Choosing N-representability conditions beyond P, Q and G: 6 electrons in 6 orbitals of the molecule NC[SiH]=O with its Si–O bond stretched to 2.80 Å

The molecule CH₅NOSi (SMILES NC[SiH]=O), with its Si–O bond stretched from 1.51 to 2.80 Å. Bond lengths in Å: C–Si 1.91; Si–H9 1.46. We keep 6 electrons in 6 atom-centred combinations of RHF/6-31G orbitals, and freeze the other 34. They are 1 = sp(C→Si), 2 = sp(Si→C), 3 = sp(Si→H9), 4 = s(H9), 5 = sp(Si), 6 = p(Si).

H = Σ h_pq E_pq + ½ Σ (pq|rs)(E_pq E_rs − δ_qr E_ps), where E_pq = a_p†a_q + b_p†b_q, and a and b annihilate up and down electrons. Our bounds are for this finite model, defined by these rounded integrals, with h_pq = h_qp, (pq|rs) = (qp|rs) = (rs|pq) and all others zero. Repulsion integrals under 4 were replaced by their mean field. All energies are in millihartree.
h11 = −1951, h22 = −1986, h33 = −1968, h44 = −1888, h55 = −1959, h66 = −1846, h12 = −343, h13 = −24, h14 = 1, h15 = −73, h23 = −92, h24 = −16, h25 = −136, h34 = −318, h35 = −136, h45 = −67
(11|11) = 758, (11|22) = 374, (11|33) = 278, (11|44) = 206, (11|55) = 240, (11|66) = 274, (22|22) = 447, (22|33) = 390, (22|44) = 284, (22|55) = 346, (22|66) = 359, (33|33) = 457, (33|44) = 381, (33|55) = 350, (33|66) = 366, (44|44) = 808, (44|55) = 245, (44|66) = 278, (55|55) = 430, (55|66) = 345, (66|66) = 375
(12|12) = 15, (23|23) = 47, (25|25) = 42, (26|26) = 33, (34|34) = 12, (35|35) = 43, (36|36) = 39, (45|45) = 5, (56|56) = 58
(11|12) = 16, (11|13) = −18, (11|15) = −18, (11|23) = 22, (11|25) = 50, (11|34) = −8, (11|35) = −11, (11|45) = 7, (22|12) = 28, (22|15) = 5, (22|23) = 20, (22|25) = 41, (22|35) = 8, (22|45) = 8, (33|12) = 7, (33|15) = 7, (33|23) = 21, (33|25) = 6, (33|34) = 15, (33|35) = 43, (44|15) = 7, (44|23) = 20, (44|24) = −16, (44|25) = −12, (44|34) = 13, (44|35) = 49, (44|45) = −27, (55|13) = 5, (55|15) = 10, (55|23) = −31, (55|24) = 7, (55|25) = −5, (55|34) = −10, (55|35) = −6, (55|45) = 14, (66|12) = 8, (66|15) = 5, (66|23) = 7, (66|25) = 19, (66|35) = 22, (66|45) = 5
(12|23) = 5, (12|25) = 12, (12|35) = −6, (13|25) = −6, (15|23) = −5, (15|25) = −5, (15|35) = 4, (23|25) = 7, (23|34) = 5, (23|35) = 6, (23|45) = −5, (24|25) = 4, (24|35) = −6, (25|34) = −6, (25|35) = −23, (25|45) = 6, (26|36) = 13, (26|56) = 22, (34|35) = 11, (35|45) = −8, (36|56) = 25

How cheaply can we bound the energy E of the lowest singlet to within 0.3? The variational 2-RDM (two-electron reduced density matrix) lower bound, or bootstrap, is a semidefinite program. Its unknowns are the one- and two-body moments (expectation values), and it minimizes ⟨H⟩ under conditions that the true state meets. The moments that it finds, the minimizer, need not be those of any state. They can be taken real, and averaged over spin rotations and the changes of orbitals' signs that leave H unchanged. We start with the sum rules ⟨N⟩ = 6, ⟨E_pq N⟩ = 6⟨E_pq⟩ and ⟨S²⟩ = 0, and with ⟨O†O⟩ ≥ 0 for every O that removes two electrons (the P condition), adds two (Q) or moves one (G). At each step we try further conditions, going on to larger ones, up to a limit, if none gains much. We shortlist them by their results, and from that list keep the cheapest that meets the target, or else the cheapest that gains at least three quarters as much as the best.

For orbital 1, say, α1 = a1†a1, β1 = b1†b1, α1′ = 1 − α1, n1 = E11, m1 = 2 − n1, q1 = n1 − 1, S1 is its spin, and z1, s1 and d1 project on zero, single and double occupation. A configuration lists the number of electrons in each orbital. The upper bound comes from a trial state, here the lowest singlet eigenvector, at −8180.327. Its main configurations, with their weights rounded down, are 111120 32.4%, 201120 18.2%, 110220 13.7%, 112020 8.7%, 200220 7.6%, 021120 6.7%. Numbers are computed in floating point unless they are called proved. Proved bounds are rounded outwards. Unproved energies and gains can be off by 1 in their last digit, as we round them so that they add up. Working uses the printed numbers, an expectation value given without working uses the unrounded moments, and a 0 may be a small number rounded.

Step 1. P, Q and G give −8186.668, which leaves a gap of 6.341. We show a few of the moments, rounded, in units of 10⁻⁴. We mostly pick ones that differ a lot from the trial state's, or that a test below depends on.
moment | meaning | trial state | minimizer
S1·S2 | spin correlation of sp(C→Si) and sp(Si→C) | −4190 | −4283
S1·S3 | spin correlation of sp(C→Si) and sp(Si→H9) | −86 | −173
S1·S4 | spin correlation of sp(C→Si) and s(H9) | 38 | 114
S2·S3 | spin correlation of sp(Si→C) and sp(Si→H9) | 61 | 160
S3·S4 | spin correlation of sp(Si→H9) and s(H9) | −4380 | −4461
E32 | an electron from sp(Si→C) to sp(Si→H9) | 842 | 876
E25E35 | electrons from sp(Si) to sp(Si→C) and from sp(Si) to sp(Si→H9) | 246 | 565
Against the trial state, the minimizer changes the terms of H that move no electrons by −4.47. Among the others, it saves most on moving two electrons from sp(Si) to sp(Si→C) and sp(Si→H9) (−1.47), then an electron from sp(Si→C) to sp(Si→H9) (−1.07), then two electrons from sp(Si→C) and sp(Si→H9) to p(Si) (−0.73).

Erdahl's T1 condition is ⟨O†O + OO†⟩ ≥ 0 for any sum O of products of three annihilators. The three-body terms cancel. T2 is like T1, but for products of a creator followed by two annihilators. The negative eigenvalues of the whole T1 matrix, over spin orbitals, add up to −1951 in those units, with most weight on products of the orbitals 556 (6%), 124 (6%), 134 (6%) and 234 (6%). Those of T2 add up to −9709, led by 5†34 (2%), 5†12 (2%), 6†34 (2%) and 6†12 (2%).

To find the numbered tests, we scan thousands of simple inequalities at the minimizer, and pick a few that it breaks, favouring short ones with a large estimated gain.

(1) This tests the amplitude for moving an electron from sp(C→Si) to sp(Si→H9) with the T2 operators u = b4†a3a4, v = b2†a1a2 and w = b3†a1a3, writing (u,v) for ⟨u†v + vu†⟩.
(u,u) = ⟨α3α4β4′ + α3′α4′β4⟩ = ⟨½ s4 + ⅔ S3·S4⟩ = ½(6027) + ⅔(−4461) = 39.5
(v,v) = ⟨α1α2β2′ + α1′α2′β2⟩ = ⟨½ s2 + ⅔ S1·S2⟩ = ½(5728) + ⅔(−4283) ≈ 8.7
(w,w) = ⟨α1α3β3′ + α1′α3′β3⟩ = ⟨½ s3 + ⅔ S1·S3⟩ = ½(5969) + ⅔(−173) ≈ 2869
(u,v) = 0
(u,w) = ⟨a4†b3†b4a1⟩ = ⟨⅙ E31 + ⅙ E31q4 + ⅓ E41E34⟩ = ⅙(217) + ⅙(296) + ⅓(−1243) ≈ −329
(v,w) = ⟨−a2†b3†b2a3⟩ = ⟨⅔ S2·S3⟩ = ⅔(160) ≈ 107
For O = 7u − 6v + w, (O,O) = 49(39.5) + 36(8.7) + 2869 − 84(0) + 14(−329) − 12(107) ≈ −772, which is impossible. The trial state gives 855. Mixing in 772/1627 ≈ 47% of the trial state would repair it, so alone it can close at most that much of the gap.

T2′ extends T2 by letting each of its two squares add its own single annihilators, on any of the same orbitals, to O. Braces limit O to some orbitals. Three sets in braces give the orbitals for each of O's three factors. Doublet or quartet limits O to that spin.
A condition's cost is its number of Lagrange multipliers: one for an equation or inequality, and r(r + 1)/2 for each spin block with r rows, which makes 2034 for P, Q and G. Its least eigenvalue is that of its matrix at the current minimizer, in the moments' units, with a row for each distinct product of operators. Its gain is the rise in the bound when we add it and solve again.
To search for good orbitals for a type of condition, we estimate the gains of many choices, solve with up to three of the most promising, and list the best. Other candidates may just take the orbitals of a numbered test. In all we solve with 25 conditions, and list 10.
condition | cost | least eigenvalue | gain
(1) alone | 1 | – | 0.133
(1) with any coefficients | 6 | −8.6 | 0.138
T1 on {1,2,4} | 37 | −10 | 0.110
T2 on {1,2} | 39 | 8.7 | 0.000
T2 on {5}†{3,4}{2,3,4} | 42 | −9.3 | 0.024
T2′ on {1,2} | 81 | 5.0 | 0.000
quartet T2 on {1,2,3,4,5}†{1,3}{2,3} | 120 | −21 | 0.587
T1 on {1,2,3,4} | 220 | −54 | 1.027
T2 on {1,2}†{2,4}{1,3,4} | 308 | −39 | 0.673
T2′ on {1,2}†{2,4}{2,3,4} | 321 | −55 | 0.864
We keep T1 on {1,2,3,4}, and the gap falls to 5.314.

Step 2.
moment | meaning | trial state | minimizer
m5 | holes in sp(Si) | 342 | 462
n6 | electrons in p(Si) | 299 | 432
S1·S2 | spin correlation of sp(C→Si) and sp(Si→C) | −4190 | −4271
E15 | an electron from sp(Si) to sp(C→Si) | 80 | 141
E25E35 | electrons from sp(Si) to sp(Si→C) and from sp(Si) to sp(Si→H9) | 246 | 512

The negative eigenvalues of T1 add up to −1654, led by 345 (7%), 126 (6%), 556 (6%) and 346 (6%). Those of T2 add up to −7390, led by 5†34 (3%), 5†12 (3%), 6†34 (3%) and 6†12 (3%).

(2) This tests the amplitude for moving an electron from sp(Si→C) to sp(Si→H9) with the T2 operators u = b5†a1a2, v = b5†a1a3 and w = b3†a1a5.
(u,u) = ⟨α1α2β5′ + α1′α2′β5⟩ = ⟨¼ − ¼ q1 − ¼ q2 + ¼ q1q2 + ¼ q1m5 + ¼ q2m5 + ⅓ S1·S2 + ⅓ S1·S5 + ⅓ S2·S5⟩ = 30
(v,v) = ⟨α1α3β5′ + α1′α3′β5⟩ = ⟨¼ − ¼ q1 − ¼ q3 + ¼ q1q3 + ¼ q1m5 + ¼ q3m5 + ⅓ S1·S3 + ⅓ S1·S5 + ⅓ S3·S5⟩ = 2174
(w,w) = ⟨α1β3′α5 + α1′β3α5′⟩ = ⟨¼ + ¼ q1 − ¼ q3 − ¼ q1q3 − ¼ q1m5 + ¼ q3m5 + ⅓ S1·S3 + ⅓ S1·S5 + ⅓ S3·S5⟩ = 3200
(u,v) = ⟨−a3†a2 + a3†a2α1 + a3†a2β5′⟩ = ⟨−⅓ E32 + ⅙ E32q1 + ⅓ E32m5 − ⅙ E12E31 − ⅙ E35E52⟩ = −258
(u,w) = ⟨−a2†b3†b5a5⟩ = ⟨−½ E25E35⟩ = −256
(v,w) = ⟨−a3†b3†b5a5⟩ = ⟨−½ E35²⟩ = 155
For O = 17u + 2v + w, (O,O) = 289(30) + 4(2174) + 3200 + 68(−258) + 34(−256) + 4(155) = −5062, which is impossible. The trial state gives 3447.

We can ask that a few orbitals have a positive reduced density matrix, with only the electron numbers and spins that the other orbitals can complete. Its higher moments are new unknowns, shared with any other condition on those orbitals. A density matrix has a row for each allowed state. Higher moments are chosen to make the least eigenvalue as large as possible, even where kept conditions share them.
We solve with 14 conditions, and list 6.
condition | cost | least eigenvalue | gain
(2) with any coefficients | 6 | −18 | 0.124
T1 on {3,4,5} | 37 | −0.47 | 0.000
T2 on {1,4,5}†{3,4}{3,5} | 276 | −22 | 0.238
quartet T2 on {2,3,4,5} | 300 | −40 | 1.153
density matrices of {1,2,3}, {2,3,4} and {3,4,5} | 315 | −2.3 | 1.030
T2′ on {1,2}†{2,4}{2,3,4} | 321 | −10 | 0.125
The last addition has cut the gain of T2′ on {1,2}†{2,4}{2,3,4} from 0.864 to 0.125. We keep quartet T2 on {2,3,4,5}, and the gap falls to 4.161.

Step 3.
moment | meaning | trial state | minimizer
S1·S2 | spin correlation of sp(C→Si) and sp(Si→C) | −4190 | −4247
S1·S4 | spin correlation of sp(C→Si) and s(H9) | 38 | 98
S2·S3 | spin correlation of sp(Si→C) and sp(Si→H9) | 61 | 132
E15E45 | electrons from sp(Si) to sp(C→Si) and from sp(Si) to s(H9) | 140 | 294
E25E35 | electrons from sp(Si) to sp(Si→C) and from sp(Si) to sp(Si→H9) | 246 | 430

The negative eigenvalues of T1 add up to −1203, led by 126 (8%), 345 (7%), 566 (5%) and 556 (5%). Those of T2 add up to −5409, led by 5†12 (3%), 6†34 (3%), 6†56 (2%) and 6†12 (2%).

(3) This tests the amplitude for moving an electron from sp(C→Si) to s(H9) with the T2 operators u = b5†a1a2, v = b1†a1a5, w = b4†a2a5 and x = b5†a2a4.
(u,u) = ⟨α1α2β5′ + α1′α2′β5⟩ = ⟨¼ − ¼ q1 − ¼ q2 + ¼ q1q2 + ¼ q1m5 + ¼ q2m5 + ⅓ S1·S2 + ⅓ S1·S5 + ⅓ S2·S5⟩ = 28
(v,v) = ⟨α1β1′α5 + α1′β1α5′⟩ = ⟨½ s1 + ⅔ S1·S5⟩ = 2866
(w,w) = ⟨α2β4′α5 + α2′β4α5′⟩ = ⟨¼ + ¼ q2 − ¼ q4 − ¼ q2q4 − ¼ q2m5 + ¼ q4m5 + ⅓ S2·S4 + ⅓ S2·S5 + ⅓ S4·S5⟩ = 1766
(x,x) = ⟨α2α4β5′ + α2′α4′β5⟩ = ⟨¼ − ¼ q2 − ¼ q4 + ¼ q2q4 + ¼ q2m5 + ¼ q4m5 + ⅓ S2·S4 + ⅓ S2·S5 + ⅓ S4·S5⟩ = 2687
(u,v) = ⟨−a2†b1†b5a5⟩ = ⟨−½ E15E25⟩ = −184
(u,w) = ⟨a1†b4†b5a5⟩ = ⟨½ E15E45⟩ = 147
(u,x) = ⟨a4†a1 − a4†a1α2 − a4†a1β5′⟩ = ⟨⅓ E41 − ⅙ E41q2 − ⅓ E41m5 + ⅙ E21E42 + ⅙ E45E51⟩ = −245
(v,w) = ⟨−a1†b4†b1a2⟩ = ⟨−⅙ E42 − ⅙ E42q1 − ⅓ E12E41⟩ = 279
(v,x) = 0
(w,x) = ⟨−a4†b4†b5a5⟩ = ⟨−½ E45²⟩ = 75
For O = 12u + v − w + x, (O,O) = 144(28) + 2866 + 1766 + 2687 + 24(−184) − 24(147) + 24(−245) − 2(279) + 2(0) − 2(75) = −3181, which is impossible. The trial state gives 1599. So alone it can close at most 3181/4780 ≈ 67% of the gap.

We solve with 14 conditions, and list 7.
condition | cost | least eigenvalue | gain
(3) alone | 1 | – | 0.156
(3) with any coefficients | 10 | −23 | 0.170
T1 on {1,2,3} | 37 | 5.6 | 0.000
T2 on {1,2} | 39 | 15 | 0.000
quartet T2 on {1,2,3,5}†{1,4,5}{2,4,5} | 300 | −31 | 0.851
quartet T2 on {1,2,3,5} | 300 | −34 | 0.917
density matrices of {1,2,3}, {1,2,5} and {2,3,4} | 315 | −1.6 | 0.665
We keep quartet T2 on {1,2,3,5}, and the gap falls to 3.244.

Step 4.
moment | meaning | trial state | minimizer
S1·S3 | spin correlation of sp(C→Si) and sp(Si→H9) | −86 | −175
S2·S3 | spin correlation of sp(Si→C) and sp(Si→H9) | 61 | 148
S2·S4 | spin correlation of sp(Si→C) and s(H9) | −84 | −173
E15 | an electron from sp(Si) to sp(C→Si) | 80 | 136
E63E65 | electrons from sp(Si→H9) to p(Si) and from sp(Si) to p(Si) | −105 | −219
Against the trial state, the minimizer changes the terms of H that move no electrons by −2.25. Among the others, it saves most on moving an electron from sp(Si) to sp(C→Si) (−0.69), then two electrons from sp(Si→H9) and sp(Si) to p(Si) (−0.57), then an electron from sp(Si) to s(H9) (−0.57).

The negative eigenvalues of T1 add up to −939, led by 345 (5%), 134 (5%), 566 (5%) and 234 (4%). Those of T2 add up to −4926, led by 6†56 (3%), 5†56 (2%), 5†46 (2%) and 6†35 (2%).

Occupation probabilities are only the diagonal of a density matrix: each pattern of up and down electrons on the orbitals gets a nonnegative probability.
We solve with 22 conditions, and list 9.
condition | cost | least eigenvalue | gain
occupation probabilities of {3,4,5} | 36 | 0.83 | 0.000
T1 on {1,2,3} | 37 | 7.6 | 0.000
T2 on {1,2} | 39 | 20 | 0.000
quartet T2 on {1,2,3,4} | 300 | −14 | 0.264
quartet T2 on {2,3,4,5}†{1,2,5}{2,3,5} | 300 | −20 | 0.308
density matrices of {2,3,4}, {3,4,5} and {3,4,6} | 315 | −2.8 | 0.459
quartet T2 on {2,3,4,5}†{1,3,5,6}{2,3,5,6} | 820 | −20 | 0.324
density matrix of {1,2,3,4} | 860 | −0.83 | 0.946
T1 on {1,2,3,4,5} | 875 | −30 | 0.898
We keep the density matrix of {1,2,3,4}, and the gap falls to 2.298.

Step 5.
moment | meaning | trial state | minimizer
d6 | p(Si) doubly occupied | 149 | 169
S1·S3 | spin correlation of sp(C→Si) and sp(Si→H9) | −86 | −139
S2·S4 | spin correlation of sp(Si→C) and s(H9) | −84 | −136
E45 | an electron from sp(Si) to s(H9) | 136 | 206
E65E36 | electrons from sp(Si) to p(Si) and from p(Si) to sp(Si→H9) | 16 | −30

The negative eigenvalues of T1 add up to −707, led by 566 (7%), 355 (6%), 255 (6%) and 466 (5%). Those of T2 add up to −4540, led by 5†56 (4%), 6†56 (3%), 6†35 (3%) and 5†46 (3%).

(4) This tests the amplitude for moving an electron from sp(Si) to sp(Si→H9) with the T2 operators u = b6†a5a6, v = b5†a3a5 and w = b6†a2a6.
(u,u) = ⟨α5α6β6′ + α5′α6′β6⟩ = ⟨½ n6 − d6 + ⅔ S5·S6⟩ = ½(366) − 169 + ⅔(−14) ≈ 4.7
(v,v) = ⟨α3α5β5′ + α3′α5′β5⟩ = ⟨½ m5 − z5 + ⅔ S3·S5⟩ = ½(397) − 186 + ⅔(−6) = 8.5
(w,w) = ⟨α2α6β6′ + α2′α6′β6⟩ = ⟨½ n6 − d6 + ⅔ S2·S6⟩ = ½(366) − 169 + ⅔(2) ≈ 15.3
(u,v) = ⟨a3†b6†b5a6⟩ = ⟨⅙ E35n6 + ⅓ E65E36⟩ = ⅙(2) + ⅓(−30) ≈ −9.7
(u,w) = ⟨a2†a5α6 − a2†a5β6⟩ = ⟨−⅙ E25n6 − ⅓ E65E26⟩ = −⅙(17) − ⅓(−29) ≈ 6.8
(v,w) = 0
For O = 4u + 3v − w, (O,O) = 16(4.7) + 9(8.5) + 15.3 + 24(−9.7) − 8(6.8) − 6(0) ≈ −120, which is impossible. The trial state gives 46.

We solve with 21 conditions, and list 11.
condition | cost | least eigenvalue | gain
(4) with any coefficients | 6 | −4.5 | 0.024
occupation probabilities of {3,4,5} | 36 | 0.56 | 0.000
T2 on {1,2} | 39 | 20 | 0.000
T1 on {2,3,5,6} | 220 | −7.9 | 0.062
quartet T2 on {3,4,5,6} | 300 | −26 | 0.150
density matrices of {3,4,5}, {3,4,6} and {3,5,6} | 315 | −3.3 | 0.420
quartet T2 on {5,6}†{1,3,4,5,6}{2,3,4,5,6} | 465 | −40 | 0.282
T1 on {1,2,3,4,5} | 875 | −15 | 0.376
T1 on {2,3,4,5,6} | 875 | −51 | 0.504
density matrices of {1,3,5,6} and {2,4,5,6} | 1720 | −0.74 | 1.018
quartet T2 on {2,3,5,6}†{1,3,4,5,6}{2,3,4,5,6} | 1830 | −47 | 0.669
We keep the density matrices of {1,3,5,6} and {2,4,5,6}, and the gap falls to 1.280.

Step 6.
moment | meaning | trial state | minimizer
S1·S3 | spin correlation of sp(C→Si) and sp(Si→H9) | −86 | −117
S2·S3 | spin correlation of sp(Si→C) and sp(Si→H9) | 61 | 91
S2·S4 | spin correlation of sp(Si→C) and s(H9) | −84 | −115
E15 | an electron from sp(Si) to sp(C→Si) | 80 | 134
E45 | an electron from sp(Si) to s(H9) | 136 | 198

The negative eigenvalues of T1 add up to −242, led by 566 (8%), 256 (7%), 345 (5%) and 134 (5%). Those of T2 add up to −1500, led by 5†56 (4%), 6†56 (3%), 6†66 (3%) and 5†55 (3%).

We solve with 18 conditions, and list 8.
condition | cost | least eigenvalue | gain
occupation probabilities of {3,4,5} | 36 | 0.64 | 0.000
T2 on {2,3,6} | 423 | −4.7 | 0.009
quartet T2 on {1,3,4,5,6}†{1,5,6}{2,5,6} | 465 | −5.6 | 0.028
T2 on {2,3,4,5}†{2,4,5}{1,2,4,5} | 2130 | −7.3 | 0.071
all of T1 | 2695 | −25 | 0.424
T2′ on {2,3,4,5} | 2928 | −33 | 0.278
T2 on {1,2,3,5,6}†{3,4,5,6}{3,4,5,6} | 3705 | −22 | 0.055
quartet T2 | 4095 | −23 | 0.570
We keep quartet T2, and the gap falls to 0.710.

Step 7.
moment | meaning | trial state | minimizer
S1·S3 | spin correlation of sp(C→Si) and sp(Si→H9) | −86 | −118
S2·S3 | spin correlation of sp(Si→C) and sp(Si→H9) | 61 | 92
S2·S4 | spin correlation of sp(Si→C) and s(H9) | −84 | −116
E15 | an electron from sp(Si) to sp(C→Si) | 80 | 107
E65² | a pair from sp(Si) to p(Si) | −2373 | −2441
Against the trial state, the minimizer changes the terms of H that move no electrons by −0.29. Among the others, it saves most on moving a pair from sp(Si) to p(Si) (−0.40), then an electron from sp(Si) to sp(C→Si) (−0.38), then an electron from sp(Si) to s(H9) (−0.34).

The negative eigenvalues of T1 add up to −27, led by 566 (21%), 112 (11%), 344 (10%) and 556 (8%). Those of T2 add up to −205, led by 5†55 (6%), 6†66 (6%), 5†56 (6%) and 6†56 (6%).

We solve with 5 conditions, and list 3.
condition | cost | least eigenvalue | gain
occupation probabilities of {1,2,5} | 36 | 0.60 | 0.000
all of T1 | 2695 | −5.0 | 0.117
T2′ on {1,2,3,4,5} | 10455 | −20 | 0.514
We keep T2′ on {1,2,3,4,5}, and the gap falls to 0.196.

These seven additions cost 17950, and meet the target. Leaving out each addition in turn would lose 0.000, 0.000, 0.000, 0.003, 0.027, 0.001 and 0.514. So quartet T2, the costliest that the target can spare, could now be dropped, which would save 4095 and leave a gap of 0.197. For comparison, P, Q and G would leave 1.515 with all of T1 at a cost of 2695, or 0.032 with all of T2′ at a cost of 30201.

For the conditions that we kept, the Lagrange multipliers write H as a constant plus terms with nonnegative expectation values (a sum-of-squares certificate, too long to print). Rounding them and the trial state, checking in exact arithmetic and rounding the result outwards proves −8180.524 ≤ E ≤ −8180.327.
Evaluating the certificate in the trial state shows where the remaining gap is, rounded so as to add up: 0.014 in P, 0.009 in Q, 0.041 in G, 0.002 in the density matrix of {1,2,3,4}, 0.022 in the density matrices of {1,3,5,6} and {2,4,5,6}, 0.012 in quartet T2 and 0.096 in T2′ on {1,2,3,4,5}. The other conditions have under 0.001 each.